# A lower bound on the energy of every unrestricted Hartree–Fock determinant with a given spin projection: two empty orbitals and one lone pair of the molecule B=S with its B–S bond stretched to 3.35 Å

The molecule BHS (SMILES B=S), with its B–S bond stretched from 1.59 to 3.35 Å. It lies along z. We keep 2 electrons in 3 localized RHF/6-31G orbitals, and freeze the other 20. Filled in the mean field: 1 = sp(B). Empty: 2 = py(B), 3 = pz(S).

H = Σ h_pq E_pq + ½ Σ (pq|rs) (E_pq E_rs − δ_qr E_ps), where E_pq = a†_p↑ a_q↑ + a†_p↓ a_q↓. It is defined by these rounded integrals, in units of 10 millihartree, with h_pq = h_qp and (pq|rs) = (qp|rs) = (rs|pq). Any others are zero.
h11 = −91, h22 = −71, h33 = −43, h13 = 7
(11|11) = 49, (11|22) = 43, (11|33) = 22, (22|22) = 48, (22|33) = 18, (33|33) = 46
(12|12) = 7, (13|13) = 3
(11|13) = −7, (22|13) = −6, (33|13) = 5
(12|23) = −2

Proved bounds are rounded outwards, and the gaps between them come from the printed numbers. Means, estimates and other approximate numbers below are rounded one at a time, so a list of them can miss its exact total in the last digit, and one that shows as zero may just be small.

Let E be the lowest energy of any single determinant with one up and one down electron, whose orbitals are real combinations of these and may differ between the spins. A self-consistent field calculation finds only a stationary point. The aim is to prove how far below it the global minimum can be.

## The energy as a quadratic polynomial

A determinant is described by a density matrix γ for each spin, which is symmetric, has γ² = γ, and has the number of electrons as its trace. The mean-field determinant |200⟩ has the energy −133. If δ↑ and δ↓ are the changes in γ from it, and δ is their sum, the energy changes by exactly
Σ_σ tr F_σ δ_σ + ½ Σ (pq|rs) δ_pq δ_rs − ½ Σ_σ Σ (pr|qs) δ_σpq δ_σrs.
Its Fock matrix F_σpq = h_pq + Σ (pq|rs)(γ↑ + γ↓)_rs − Σ (pr|qs) γ_σrs is
for both spins: F11 = −42, F22 = 8, F33 = −2
The exchange term makes this polynomial non-convex. But we may add Σ_σ tr Λ_σ (γ_σ² − γ_σ) for any symmetric matrices Λ, as that is zero for every determinant. It adds tr Λ δ² to the quadratic part. If that makes it positive definite, completing the square gives a lower bound. We settle for the first such bound that comes within 2 millihartree of our upper bound, if one does.

## The natural multipliers

To cancel the linear terms among the filled orbitals and among the empty ones, take Λ = γ (μ − F) γ + (1 − γ)(F − μ)(1 − γ), where μ is free because the trace of δ_σ is zero. That leaves only the elements of F between filled and empty orbitals, which vanish at a stationary point. Choose μ to make the quadratic part as positive as possible:
for both spins, μ = −25: Λ11 = 17, Λ22 = 33, Λ33 = 23

Two kinds of change are most likely to make the quadratic part negative, because they move the two spins oppositely and so cost no Coulomb energy. Let Δ = F_aa − F_ii, averaged over the spins that move. Rotating a filled orbital i towards an empty one a, with δ↑_ia = −δ↓_ia = x, gives 2x² (Δ − (ii|aa) − (ia|ia)). Moving occupation, with δ↑_aa = −δ↑_ii = −δ↓_aa = δ↓_ii = x, gives 2x² (Δ − ½ (ii|ii) − ½ (aa|aa) + (ia|ia)).

| i → a | Δ | bracket for rotating | bracket for moving occupation |
| --- | --- | --- | --- |
| 1 → 2 | 50 | 0 | 8.5 |
| 1 → 3 | 40 | 15 | −4.5 |

Here the quadratic part isn't positive. Its lowest eigenvalue, for tr δ↑² + tr δ↓² = 1, is about −5.1. For example, with the nonzero elements
δ↑11 = 1, δ↑33 = −1, δ↑13 = −1, δ↓11 = −1, δ↓33 = 1, δ↓13 = 1
it is −27. Either there is a lower determinant, or these multipliers are too weak to show that there isn't.

Going downhill numerically from 40 random starts finds nothing that is even a millihartree lower.

## Using the limits on the occupations

So far nothing says directly that each occupation lies between 0 and 1. The term (pp|pp) δ↑_pp δ↓_pp can then be negative even for a filled or an empty orbital, by taking one spin's occupation outside that range. But γ↑_pp γ↓_pp and (1 − γ↑_pp)(1 − γ↓_pp) are nonnegative, so we may subtract multiples of them, which cancels part of that term. Tuning for the most positive quadratic part, with a penalty on large multiples, and then rounding, subtract
20(1 − γ↑11)(1 − γ↓11) + 7 γ↑33 γ↓33

With the same rule for Λ about this determinant, the best choice is μ = −34 for both spins.

The quadratic part's lowest eigenvalue is then about −0.67, which isn't enough.

## Tuning all the multipliers

Large enough multipliers always make the quadratic part positive, but they leave a linear term, and completing the square then costs something. Tuning all the multipliers numerically for the best bound, with a safety margin so that the quadratic part stays positive when they are rounded, gives
for both spins: Λ11 = 8.3, Λ22 = 42.2, Λ33 = 31.4, Λ13 = −4.9
and, in place of any earlier ones, the nonnegative products to subtract are 3.6(1 − γ↑11)(1 − γ↓11) + 45.5 γ↑33 γ↓33.

An exact Cholesky factorization shows that the quadratic part is positive definite on traceless δ↑ and δ↓. Its lowest eigenvalue, for tr δ↑² + tr δ↓² = 1, is about 0.16. Completing the square on the linear terms that remain puts the polynomial's minimum at most 0.01 below −133, so E ≥ −133.01.

## What correlation adds

Let E′ be the lowest energy of any state of 2 electrons.

H is small enough to diagonalize numerically, so we use the ground state and its energy to choose a short trial state, allowing up to six configurations and 20 determinants in all. For an upper bound, mix these configurations, where |200⟩ means a†_1↑ a†_1↓ acting on the vacuum, and so on:
φ1 = |200⟩
φ2 = |020⟩
The determinant |200⟩ has the energy −2·91 + 49 = −133. By the Slater–Condon rules, the lower triangle of ⟨φi|H + 133|φj⟩ is
φ1: 0
φ2: 7, 39
Take ψ′ = 10 φ1 − 2 φ2. Then ⟨ψ′|H + 133|ψ′⟩ = −124 and ⟨ψ′|ψ′⟩ = 104, so E′ ≤ −133 − 124/104 ≤ −134.19.

So no such determinant comes within 1.18 of the true energy.

## Result

So −133.01 ≤ E ≤ −133.00 is proved for this Hamiltonian. No such determinant is more than 0.01 below the mean-field one.

# The same method for 5 electrons in 4 orbitals of the radical CN=N[O] with its N3–O bond stretched to 2.00 Å

The radical CH₃N₂O (SMILES CN=N[O], with its heavy atoms numbered from the left), with its N3–O bond stretched from 1.20 to 2.00 Å. Its heavy atoms lie in the xy plane. We keep 5 electrons in 4 localized ROHF/cc-pVDZ orbitals of the doublet, and freeze the other 26. Filled in the mean field: 1 = pz(O), 2 = σ(N3–O). Half filled: 3 = p(O). Empty: 4 = σ*(N3–O).

H = Σ h_pq E_pq + ½ Σ (pq|rs) (E_pq E_rs − δ_qr E_ps), where E_pq = a†_p↑ a_q↑ + a†_p↓ a_q↓. It is defined by these rounded integrals, in units of 10 millihartree, with h_pq = h_qp and (pq|rs) = (qp|rs) = (rs|pq). Any others are zero.
h11 = −298, h22 = −260, h33 = −302, h44 = −193, h23 = −2, h24 = 66, h34 = −6
(11|11) = 78, (11|22) = 54, (11|33) = 71, (11|44) = 42, (22|22) = 55, (22|33) = 55, (22|44) = 49, (33|33) = 81, (33|44) = 43, (44|44) = 54
(12|12) = 3, (13|13) = 4, (14|14) = 1, (23|23) = 3, (24|24) = 19, (34|34) = 2
(11|23) = 1, (11|24) = −20, (11|34) = 2, (22|24) = −8, (22|34) = 1, (33|23) = 1, (33|24) = −21, (33|34) = 2, (44|23) = −1, (44|24) = 4
(12|14) = −2, (23|24) = −1, (23|34) = −2, (24|34) = −1

Let E be the lowest energy of any single determinant with three up and two down electrons, whose orbitals are real combinations of these and may differ between the spins.

## The energy as a quadratic polynomial

The mean-field determinant |22↑0⟩ has the energy −830.
Its Fock matrix F_σpq = h_pq + Σ (pq|rs)(γ↑ + γ↓)_rs − Σ (pr|qs) γ_σrs is
for spin up: F11 = −48, F22 = −48, F33 = −57, F44 = 10, F24 = 1, F34 = 1
for spin down: F11 = −44, F22 = −45, F33 = 24, F44 = 12, F23 = 1, F24 = −1, F34 = 3

## The natural multipliers

Choose μ to make the quadratic part as positive as possible:
for spin up, μ = −17: Λ11 = 31, Λ22 = 31, Λ33 = 40, Λ44 = 27
for spin down, μ = −14: Λ11 = 30, Λ22 = 31, Λ33 = 38, Λ44 = 26, Λ34 = 3

When only one spin can move, either kind gives x² (Δ − (ii|aa) + (ia|ia)).

| i → a | Δ | bracket for rotating | bracket for moving occupation |
| --- | --- | --- | --- |
| 1 → 3, down only | 68 | 1 | 1 |
| 1 → 4 | 57 | 14 | −8 |
| 2 → 3, down only | 69 | 17 | 17 |
| 2 → 4 | 57.5 | −10.5 | 22 |
| 3 → 4, up only | 67 | 26 | 26 |

Here the quadratic part isn't positive. Its lowest eigenvalue, for tr δ↑² + tr δ↓² = 1, is about −7.9. For example, with the nonzero elements
δ↑11 = −1, δ↑44 = 1, δ↑24 = 1, δ↓11 = 1, δ↓44 = −1, δ↓24 = −1
it is −61. Either there is a lower determinant, or these multipliers are too weak to show that there isn't.

## A lower determinant

Going downhill numerically from 40 random starts, and keeping the lowest result, leads to these orbitals, as unnormalized combinations of orbitals 1 to 4:
for spin up: (1, 0, 0, 0), (0, 1, 0, −0.39) and (0, 0, 1, 0)
for spin down: (1, 0, 0, 0) and (0, 1, −0.07, 0.47)
Its occupations are about (2.00, 1.68, 1.00, 0.31), and its mean of S² is about 1.27. Evaluating its energy exactly gives E ≤ −832.89, which is about 2.89 below the mean field.

Its Fock matrix, which the working uses unrounded, has these elements, apart from any that round to zero:
for spin up: F11 = −54.8, F22 = −51.3, F33 = −64, F44 = 10.1, F23 = −0.5, F24 = 28, F34 = −0.1
for spin down: F11 = −47.8, F22 = −34.9, F33 = 19.9, F44 = 4.6, F23 = 3.2, F24 = −23.7, F34 = 3.2

With the same rule for Λ about this determinant, the best choice is μ = −13 for spin up and μ = −14 for spin down.

The quadratic part's lowest eigenvalue is then about −2.3, which isn't enough.

## Using the limits on the occupations

Tuning for the most positive quadratic part, with a penalty on large multiples, and then rounding, subtract
(1 − γ↑11)(1 − γ↓11) + 2 γ↑44 γ↓44

With the same rule for Λ about this determinant, the best choice is μ = −13 for spin up and μ = −15 for spin down.

The quadratic part's lowest eigenvalue is then about −2.0, which isn't enough.

## Tuning all the multipliers

Tuning all the multipliers numerically for the best bound, with a safety margin so that the quadratic part stays positive when they are rounded, gives
for spin up: Λ11 = 44.3, Λ22 = 53, Λ33 = 47.4, Λ44 = 25.5, Λ23 = −2.1, Λ24 = 3.1, Λ34 = −3
for spin down: Λ11 = 33.8, Λ22 = 37.7, Λ33 = 36.3, Λ44 = 31, Λ23 = 0.2, Λ24 = −0.4, Λ34 = 1.5
and, in place of any earlier ones, the nonnegative products to subtract are 3.8(1 − γ↑11)(1 − γ↓11) + 6 γ↑44 γ↓44.

An exact Cholesky factorization shows that the quadratic part is positive definite on traceless δ↑ and δ↓. Its lowest eigenvalue, for tr δ↑² + tr δ↓² = 1, is about 0.13. Completing the square on the linear terms that remain puts the polynomial's minimum at most 1.08 below −832.89, so E ≥ −833.97.

That leaves room for a lower determinant, so we try 260 more random starts, but they do no better than the first 40.

## What correlation adds

Let E′ be the lowest energy of any state of 5 electrons.

H is small enough to diagonalize numerically, so we use the ground state and its energy to choose a short trial state, allowing up to six configurations and 20 determinants in all. For an upper bound, mix these configurations, where |22↑0⟩ means a†_1↑ a†_1↓ a†_2↑ a†_2↓ a†_3↑ acting on the vacuum, and so on:
φ1 = |22↑0⟩
φ2 = |20↑2⟩
φ3 = |2↑↑↓⟩ − |2↑↓↑⟩
The determinant |22↑0⟩ has the energy −2·298 − 2·260 − 302 + 78 + 55 + 4·54 + 2·71 + 2·55 − 2·3 − 4 − 3 = −830. By the Slater–Condon rules, the lower triangle of ⟨φi|H + 830|φj⟩ is
φ1: 0
φ2: 19, 66
φ3: 3, −15, 42
Take ψ′ = 20 φ1 − 6 φ2 − 3 φ3. Then ⟨ψ′|H + 830|ψ′⟩ = −2706 and ⟨ψ′|ψ′⟩ = 454, so E′ ≤ −830 − 2706/454 ≤ −835.96.

So no such determinant comes within 1.99 of the true energy.

## Result

So −833.97 ≤ E ≤ −832.89 is proved for this Hamiltonian. No such determinant is more than 1.08 below the one that was found.

# The same method for 5 electrons in 5 orbitals of H₃C···H···CN with H1 1.09 Å from C2 and 2.35 Å from C6

The reacting complex H₃C···H···CN, with H1 1.09 Å from C2 and 2.35 Å from C6, in a straight line. Bond lengths in Å: C6–N 1.14. We keep 5 electrons in 5 localized ROHF/cc-pVDZ orbitals of the doublet, and freeze the other 18. Filled in the mean field: 1 = σ(H1–C2), 2 = π(C6–N). Half filled: 3 = sp(C6). Empty: 4 = π*(C6–N), 5 = σ*(H1–C2).

H = Σ h_pq E_pq + ½ Σ (pq|rs) (E_pq E_rs − δ_qr E_ps), where E_pq = a†_p↑ a_q↑ + a†_p↓ a_q↓. It is defined by these rounded integrals, in units of 10 millihartree, with h_pq = h_qp and (pq|rs) = (qp|rs) = (rs|pq). Any others are zero.
h11 = −191, h22 = −180, h33 = −196, h44 = −144, h55 = −104, h13 = −4, h15 = −10, h24 = −11, h35 = 3
(11|11) = 68, (11|22) = 16, (11|33) = 24, (11|44) = 17, (11|55) = 63, (22|22) = 54, (22|33) = 43, (22|44) = 53, (22|55) = 17, (33|33) = 65, (33|44) = 48, (33|55) = 24, (44|44) = 56, (44|55) = 18, (55|55) = 63
(13|13) = 1, (15|15) = 15, (23|23) = 2, (24|24) = 15, (34|34) = 4, (35|35) = 1
(11|13) = −5, (11|15) = 2, (11|24) = 3, (11|35) = 2, (22|13) = 2, (22|15) = 2, (22|24) = −4, (22|35) = −3, (33|13) = 4, (33|15) = 4, (33|24) = 10, (33|35) = −5, (44|13) = 3, (44|15) = 2, (44|24) = −2, (44|35) = −3, (55|13) = −4, (55|15) = 1, (55|24) = 3, (55|35) = 2
(13|15) = 1, (13|24) = 1, (13|35) = −1, (15|24) = 1, (15|35) = −2, (23|34) = 3, (24|35) = −1

Let E be the lowest energy of any single determinant with three up and two down electrons, whose orbitals are real combinations of these and may differ between the spins.

## The energy as a quadratic polynomial

The mean-field determinant |22↑00⟩ has the energy −621.
Its Fock matrix F_σpq = h_pq + Σ (pq|rs)(γ↑ + γ↓)_rs − Σ (pr|qs) γ_σrs is
for spin up: F11 = −68, F22 = −53, F33 = −65, F44 = 25, F55 = 64, F13 = −5, F15 = 1, F24 = −2
for spin down: F11 = −67, F22 = −51, F33 = 0, F44 = 29, F55 = 65, F13 = −1, F24 = 1, F35 = −5

## The natural multipliers

Choose μ to make the quadratic part as positive as possible:
for spin up, μ = −2: Λ11 = 66, Λ22 = 51, Λ33 = 63, Λ44 = 27, Λ55 = 66, Λ13 = 5
for spin down, μ = −27: Λ11 = 40, Λ22 = 24, Λ33 = 27, Λ44 = 56, Λ55 = 92, Λ35 = −5

| i → a | Δ | bracket for rotating | bracket for moving occupation |
| --- | --- | --- | --- |
| 1 → 3, down only | 67 | 44 | 44 |
| 1 → 4 | 94.5 | 77.5 | 32.5 |
| 1 → 5 | 132 | 54 | 81.5 |
| 2 → 3, down only | 51 | 10 | 10 |
| 2 → 4 | 79 | 11 | 39 |
| 2 → 5 | 116.5 | 99.5 | 58 |
| 3 → 4, up only | 90 | 46 | 46 |
| 3 → 5, up only | 129 | 106 | 106 |

Here the quadratic part isn't positive. Its lowest eigenvalue, for tr δ↑² + tr δ↓² = 1, is about −0.60. For example, with the nonzero elements
δ↑11 = 1, δ↑22 = −2, δ↑33 = 3, δ↑44 = −4, δ↑55 = 2, δ↑24 = 5, δ↓11 = −2, δ↓22 = 10, δ↓33 = −9, δ↓44 = 2, δ↓55 = −1, δ↓24 = −3
it is −96. Either there is a lower determinant, or these multipliers are too weak to show that there isn't.

## A lower determinant

Going downhill numerically from 40 random starts, and keeping the lowest result, leads to these orbitals, as unnormalized combinations of orbitals 1 to 5:
for spin up: (1, 0, 0, 0, −0.02), (0, 1, 0, 0.13, 0) and (0, 0, 1, 0, 0)
for spin down: (1, 0, 0.02, 0, 0.01) and (0, 1, 0, −0.12, 0)
Its occupations are about (2.00, 1.97, 1.00, 0.03, 0.00), and its mean of S² is about 0.81. Evaluating its energy exactly gives E ≤ −621.42, which is about 0.42 below the mean field.

Its Fock matrix, which the working uses unrounded, has these elements, apart from any that round to zero:
for spin up: F11 = −68.1, F22 = −51.4, F33 = −65.4, F44 = 25, F55 = 63.9, F13 = −4.9, F15 = 2.3, F24 = −10.4, F35 = −0.1
for spin down: F11 = −67, F22 = −51.5, F33 = 1, F44 = 28.1, F55 = 65, F13 = −1.5, F15 = −1.1, F24 = 9.4, F35 = −5

With the same rule for Λ about this determinant, the best choice is μ = −9 for spin up and μ = −26 for spin down.

The quadratic part's lowest eigenvalue is then about −0.79, which isn't enough.

## Using the limits on the occupations

Tuning for the most positive quadratic part, with a penalty on large multiples, and then rounding, subtract
23(1 − γ↑22)(1 − γ↓22)

Use the same rule for Λ. Choose μ to make the quadratic part as positive as possible, and round:
for spin up, μ = −25: Λ11 = 43.1, Λ22 = 28.2, Λ33 = 40.4, Λ44 = 51, Λ55 = 88.9, Λ13 = 4.9, Λ15 = 0.9, Λ24 = −3, Λ35 = −0.1
for spin down, μ = −31: Λ11 = 36, Λ22 = 22.1, Λ33 = 32, Λ44 = 59.6, Λ55 = 96, Λ13 = 0.1, Λ15 = −0.5, Λ24 = 4.6, Λ35 = −5

An exact Cholesky factorization shows that the quadratic part is positive definite on traceless δ↑ and δ↓. Its lowest eigenvalue, for tr δ↑² + tr δ↓² = 1, is about 0.50. Completing the square on the linear terms that remain puts the polynomial's minimum at most 0.04 below −621.42, so E ≥ −621.46.

## What correlation adds

Let E′ be the lowest energy of any state of 5 electrons.

H is small enough to diagonalize numerically, so we use the ground state and its energy to choose a short trial state, allowing up to six configurations and 20 determinants in all. For an upper bound, mix these configurations, where |2↑↓↑0⟩ means a†_1↑ a†_1↓ a†_2↑ a†_3↓ a†_4↑ acting on the vacuum, and so on:
φ1 = |22↑00⟩
φ2 = |20↑20⟩
φ3 = |02↑02⟩
φ4 = |2↑↑↓0⟩ − 2|2↑↓↑0⟩ + |2↓↑↑0⟩
The determinant |22↑00⟩ has the energy −2·191 − 2·180 − 196 + 68 + 54 + 4·16 + 2·24 + 2·43 − 1 − 2 = −621. By the Slater–Condon rules, the lower triangle of ⟨φi|H + 621|φj⟩ is
φ1: 0
φ2: 15, 86
φ3: 15, 0, 173
φ4: −9, 9, 0, 192
Take ψ′ = 20 φ1 − 3 φ2 − 2 φ3 + φ4. Then ⟨ψ′|H + 621|ψ′⟩ = −1756 and ⟨ψ′|ψ′⟩ = 419, so E′ ≤ −621 − 1756/419 ≤ −625.19.

So no such determinant comes within 3.73 of the true energy.

## Result

So −621.46 ≤ E ≤ −621.42 is proved for this Hamiltonian. No such determinant is more than 0.04 below the one that was found.

# The same method for 5 electrons in 5 orbitals of H₃C···H···CN with H1 1.12 Å from C2 and 1.76 Å from C6

The reacting complex H₃C···H···CN, with H1 1.12 Å from C2 and 1.76 Å from C6, in a straight line. Bond lengths in Å: C6–N 1.14. We keep 5 electrons in 5 localized ROHF/cc-pVDZ orbitals of the doublet, and freeze the other 18. Filled in the mean field: 1 = σ(H1–C2), 2 = π(C6–N). Half filled: 3 = sp(C6). Empty: 4 = π*(C6–N), 5 = σ*(H1–C2).

H = Σ h_pq E_pq + ½ Σ (pq|rs) (E_pq E_rs − δ_qr E_ps), where E_pq = a†_p↑ a_q↑ + a†_p↓ a_q↓. It is defined by these rounded integrals, in units of 10 millihartree, with h_pq = h_qp and (pq|rs) = (qp|rs) = (rs|pq). Any others are zero.
h11 = −208, h22 = −186, h33 = −204, h44 = −152, h55 = −115, h13 = −12, h15 = −14, h24 = −14, h35 = 8
(11|11) = 63, (11|22) = 21, (11|33) = 36, (11|44) = 23, (11|55) = 61, (22|22) = 54, (22|33) = 41, (22|44) = 53, (22|55) = 21, (33|33) = 59, (33|44) = 46, (33|55) = 35, (44|44) = 56, (44|55) = 23, (55|55) = 64
(13|13) = 6, (15|15) = 14, (23|23) = 2, (24|24) = 15, (34|34) = 4, (35|35) = 4
(11|13) = −8, (11|15) = 5, (11|24) = 5, (11|35) = 3, (22|13) = 6, (22|15) = 2, (22|24) = −4, (22|35) = −6, (33|13) = 9, (33|15) = 3, (33|24) = 10, (33|35) = −8, (44|13) = 7, (44|15) = 2, (44|24) = −2, (44|35) = −6, (55|13) = −8, (55|15) = 4, (55|24) = 5, (55|35) = 3
(12|23) = 1, (12|34) = 1, (13|15) = 2, (13|24) = 2, (13|35) = −4, (14|23) = 1, (14|34) = 1, (15|24) = 1, (15|35) = −4, (23|34) = 3, (23|45) = −1, (24|35) = −2, (25|34) = −1, (34|45) = −1

Let E be the lowest energy of any single determinant with three up and two down electrons, whose orbitals are real combinations of these and may differ between the spins.

## The energy as a quadratic polynomial

The mean-field determinant |22↑00⟩ has the energy −645.
Its Fock matrix F_σpq = h_pq + Σ (pq|rs)(γ↑ + γ↓)_rs − Σ (pr|qs) γ_σrs is
for spin up: F11 = −73, F22 = −51, F33 = −58, F44 = 27, F55 = 66, F13 = −9, F15 = 2, F24 = −1
for spin down: F11 = −67, F22 = −49, F33 = 1, F44 = 31, F55 = 70, F15 = −2, F24 = 2, F35 = −8

## The natural multipliers

Choose μ to make the quadratic part as positive as possible:
for spin up, μ = 0: Λ11 = 73, Λ22 = 51, Λ33 = 58, Λ44 = 27, Λ55 = 66, Λ13 = 9
for spin down, μ = −25: Λ11 = 42, Λ22 = 24, Λ33 = 26, Λ44 = 56, Λ55 = 95, Λ35 = −8

| i → a | Δ | bracket for rotating | bracket for moving occupation |
| --- | --- | --- | --- |
| 1 → 3, down only | 68 | 38 | 38 |
| 1 → 4 | 99 | 76 | 39.5 |
| 1 → 5 | 138 | 63 | 88.5 |
| 2 → 3, down only | 50 | 11 | 11 |
| 2 → 4 | 79 | 11 | 39 |
| 2 → 5 | 118 | 97 | 59 |
| 3 → 4, up only | 85 | 43 | 43 |
| 3 → 5, up only | 124 | 93 | 93 |

Here the quadratic part isn't positive. Its lowest eigenvalue, for tr δ↑² + tr δ↓² = 1, is about −0.80. For example, with the nonzero elements
δ↑11 = 1, δ↑22 = −1, δ↑33 = 2, δ↑44 = −2, δ↑24 = 3, δ↓11 = −1, δ↓22 = 5, δ↓33 = −5, δ↓44 = 1, δ↓13 = −1, δ↓24 = −2
it is −18. Either there is a lower determinant, or these multipliers are too weak to show that there isn't.

## A lower determinant

Going downhill numerically from 40 random starts, and keeping the lowest result, leads to these orbitals, as unnormalized combinations of orbitals 1 to 5:
for spin up: (1, 0, 0, 0, −0.03), (0, 1, 0, 0.12, 0) and (0, 0, 1, 0, 0)
for spin down: (1, 0, 0.01, 0, 0.03) and (0, 1, 0, −0.13, 0)
Its occupations are about (2.00, 1.97, 1.00, 0.03, 0.00), and its mean of S² is about 0.81. Evaluating its energy exactly gives E ≤ −645.51, which is about 0.51 below the mean field.

Its Fock matrix, which the working uses unrounded, has these elements, apart from any that round to zero:
for spin up: F11 = −72.9, F22 = −49.3, F33 = −58.8, F44 = 27.2, F55 = 66, F13 = −9, F15 = 4.3, F24 = −9.3, F35 = −0.2
for spin down: F11 = −67.3, F22 = −49.2, F33 = 1.9, F44 = 30.1, F55 = 69.6, F13 = −0.2, F15 = −4.3, F24 = 10.5, F35 = −7.9

With the same rule for Λ about this determinant, the best choice is μ = −7 for spin up and μ = −24 for spin down.

The quadratic part's lowest eigenvalue is then about −1.0, which isn't enough.

## Using the limits on the occupations

Tuning for the most positive quadratic part, with a penalty on large multiples, and then rounding, subtract
24(1 − γ↑22)(1 − γ↓22)

Use the same rule for Λ. Choose μ to make the quadratic part as positive as possible, and round:
for spin up, μ = −22: Λ11 = 51, Λ22 = 28.8, Λ33 = 36.8, Λ44 = 50, Λ55 = 88.1, Λ13 = 9, Λ15 = 1.1, Λ24 = −2.6, Λ35 = −0.3
for spin down, μ = −28: Λ11 = 39.5, Λ22 = 23.2, Λ33 = 29.9, Λ44 = 58.8, Λ55 = 97.7, Λ13 = 0.3, Λ15 = −1.7, Λ24 = 4.7, Λ35 = −7.9

An exact Cholesky factorization shows that the quadratic part is positive definite on traceless δ↑ and δ↓. Its lowest eigenvalue, for tr δ↑² + tr δ↓² = 1, is about 0.28. Completing the square on the linear terms that remain puts the polynomial's minimum at most 0.04 below −645.51, so E ≥ −645.55.

## What correlation adds

Let E′ be the lowest energy of any state of 5 electrons.

H is small enough to diagonalize numerically, so we use the ground state and its energy to choose a short trial state, allowing up to six configurations and 20 determinants in all. For an upper bound, mix these configurations, where |2↑↓↑0⟩ means a†_1↑ a†_1↓ a†_2↑ a†_3↓ a†_4↑ acting on the vacuum, and so on:
φ1 = |22↑00⟩
φ2 = |20↑20⟩
φ3 = |02↑02⟩
φ4 = |2↑↑↓0⟩ − 2|2↑↓↑0⟩ + |2↓↑↑0⟩
φ5 = |↑2↑0↓⟩ − 2|↑2↓0↑⟩ + |↓2↑0↑⟩
The determinant |22↑00⟩ has the energy −2·208 − 2·186 − 204 + 63 + 54 + 4·21 + 2·36 + 2·41 − 6 − 2 = −645. By the Slater–Condon rules, the lower triangle of ⟨φi|H + 645|φj⟩ is
φ1: 0
φ2: 15, 86
φ3: 14, 0, 187
φ4: −9, 9, 0, 192
φ5: 12, 0, −12, 0, 522
Take ψ′ = 50 φ1 − 9 φ2 − 4 φ3 + 2 φ4 − φ5. Then ⟨ψ′|H + 645|ψ′⟩ = −11272 and ⟨ψ′|ψ′⟩ = 2627, so E′ ≤ −645 − 11272/2627 ≤ −649.29.

So no such determinant comes within 3.74 of the true energy.

## Result

So −645.55 ≤ E ≤ −645.51 is proved for this Hamiltonian. No such determinant is more than 0.04 below the one that was found.

# The same method for 5 electrons in 5 orbitals of H₃C···H···CN with H1 1.48 Å from C2 and 1.18 Å from C6

The reacting complex H₃C···H···CN, with H1 1.48 Å from C2 and 1.18 Å from C6, in a straight line. Bond lengths in Å: C6–N 1.14. We keep 5 electrons in 5 localized ROHF/cc-pVDZ orbitals of the doublet, and freeze the other 18. Filled in the mean field: 1 = σ(H1–C6), 2 = π(C6–N). Half filled: 3 = sp(C2) − sp(C6). Empty: 4 = π*(C6–N), 5 = σ*(C2–H1–C6).

H = Σ h_pq E_pq + ½ Σ (pq|rs) (E_pq E_rs − δ_qr E_ps), where E_pq = a†_p↑ a_q↑ + a†_p↓ a_q↓. It is defined by these rounded integrals, in units of 10 millihartree, with h_pq = h_qp and (pq|rs) = (qp|rs) = (rs|pq). Any others are zero.
h11 = −247, h22 = −192, h33 = −158, h44 = −160, h55 = −142, h13 = 13, h15 = −3, h24 = −20, h35 = 27
(11|11) = 65, (11|22) = 36, (11|33) = 38, (11|44) = 41, (11|55) = 62, (22|22) = 53, (22|33) = 22, (22|44) = 53, (22|55) = 33, (33|33) = 54, (33|44) = 23, (33|55) = 44, (44|44) = 56, (44|55) = 37, (55|55) = 66
(12|12) = 2, (13|13) = 6, (14|14) = 3, (15|15) = 13, (24|24) = 15, (25|25) = 1, (34|34) = 1, (35|35) = 8, (45|45) = 2
(11|13) = −7, (11|15) = −2, (11|24) = 11, (11|35) = −10, (22|13) = −7, (22|15) = 6, (22|24) = −4, (22|35) = −7, (33|13) = 7, (33|15) = −3, (33|24) = 4, (33|35) = 7, (44|13) = −8, (44|15) = 7, (44|24) = −2, (44|35) = −8, (55|13) = −2, (55|15) = −7, (55|24) = 10, (55|35) = −7
(12|14) = 2, (12|23) = −1, (12|25) = 1, (12|34) = −1, (12|45) = 2, (13|15) = −5, (13|24) = −2, (13|35) = 5, (14|23) = −1, (14|25) = 1, (14|34) = −2, (14|45) = 2, (15|24) = 2, (15|35) = −1, (23|25) = −1, (23|45) = −1, (24|35) = −3, (25|34) = −1, (25|45) = 1, (34|45) = −1

Let E be the lowest energy of any single determinant with three up and two down electrons, whose orbitals are real combinations of these and may differ between the spins.

## The energy as a quadratic polynomial

The mean-field determinant |22↑00⟩ has the energy −664.
Its Fock matrix F_σpq = h_pq + Σ (pq|rs)(γ↑ + γ↓)_rs − Σ (pr|qs) γ_σrs is
for spin up: F11 = −80, F22 = −47, F33 = −44, F44 = 32, F55 = 70, F13 = −7, F15 = −2, F35 = −1
for spin down: F11 = −74, F22 = −47, F33 = 10, F44 = 33, F55 = 78, F15 = 3, F35 = 6

## The natural multipliers

Choose μ to make the quadratic part as positive as possible:
for spin up, μ = 0: Λ11 = 80, Λ22 = 47, Λ33 = 44, Λ44 = 32, Λ55 = 70, Λ13 = 7
for spin down, μ = −18: Λ11 = 56, Λ22 = 29, Λ33 = 28, Λ44 = 51, Λ55 = 96, Λ35 = 6

| i → a | Δ | bracket for rotating | bracket for moving occupation |
| --- | --- | --- | --- |
| 1 → 3, down only | 84 | 52 | 52 |
| 1 → 4 | 109.5 | 65.5 | 52 |
| 1 → 5 | 151 | 76 | 98.5 |
| 2 → 3, down only | 57 | 35 | 35 |
| 2 → 4 | 79.5 | 11.5 | 40 |
| 2 → 5 | 121 | 87 | 62.5 |
| 3 → 4, up only | 76 | 54 | 54 |
| 3 → 5, up only | 114 | 78 | 78 |

An exact Cholesky factorization shows that the quadratic part is positive definite on traceless δ↑ and δ↓. Its lowest eigenvalue, for tr δ↑² + tr δ↓² = 1, is about 2.4. Completing the square on the linear terms that remain puts the polynomial's minimum at most 0.21 below −664, so E ≥ −664.21.

## A lower determinant

Going downhill numerically from 40 random starts, and keeping the lowest result, leads to these orbitals, as unnormalized combinations of orbitals 1 to 5:
for spin up: (1, 0, 0, 0, 0.03), (0, 1, 0, 0.01, 0) and (0, 0, 1, 0, 0.01)
for spin down: (1, 0, 0.01, 0, −0.04) and (0, 1, 0, −0.01, 0)
Its occupations are about (2.00, 2.00, 1.00, 0.00, 0.00), and its mean of S² is about 0.76. Evaluating its energy exactly gives E ≤ −664.18, which is about 0.18 below the mean field.

## What correlation adds

Let E′ be the lowest energy of any state of 5 electrons.

H is small enough to diagonalize numerically, so we use the ground state and its energy to choose a short trial state, allowing up to six configurations and 20 determinants in all. For an upper bound, mix these configurations, where |↑2↓0↑⟩ means a†_1↑ a†_2↑ a†_2↓ a†_3↓ a†_5↑ acting on the vacuum, and so on:
φ1 = |22↑00⟩
φ2 = |20↑20⟩
φ3 = |02↑02⟩
φ4 = |↑2↑0↓⟩ − 2|↑2↓0↑⟩ + |↓2↑0↑⟩
φ5 = |0220↑⟩
φ6 = |↑↓↑↑↓⟩ − |↑↓↑↓↑⟩ − |↓↑↑↑↓⟩ + |↓↑↑↓↑⟩
The determinant |22↑00⟩ has the energy −2·247 − 2·192 − 158 + 65 + 53 + 4·36 + 2·38 + 2·22 − 2·2 − 6 = −664. By the Slater–Condon rules, the lower triangle of ⟨φi|H + 664|φj⟩ is
φ1: 0
φ2: 15, 86
φ3: 13, 0, 211
φ4: −15, 0, 15, 618
φ5: 5, 0, −14, −18, 162
φ6: −6, 4, 4, 0, 0, 538
Take ψ′ = 50 φ1 − 8 φ2 − 3 φ3 + φ4 − 2 φ5 + φ6. Then ⟨ψ′|H + 664|ψ′⟩ = −10067 and ⟨ψ′|ψ′⟩ = 2587, so E′ ≤ −664 − 10067/2587 ≤ −667.89.

So no such determinant comes within 3.68 of the true energy.

## Result

So −664.21 ≤ E ≤ −664.18 is proved for this Hamiltonian. No such determinant is more than 0.03 below the one that was found.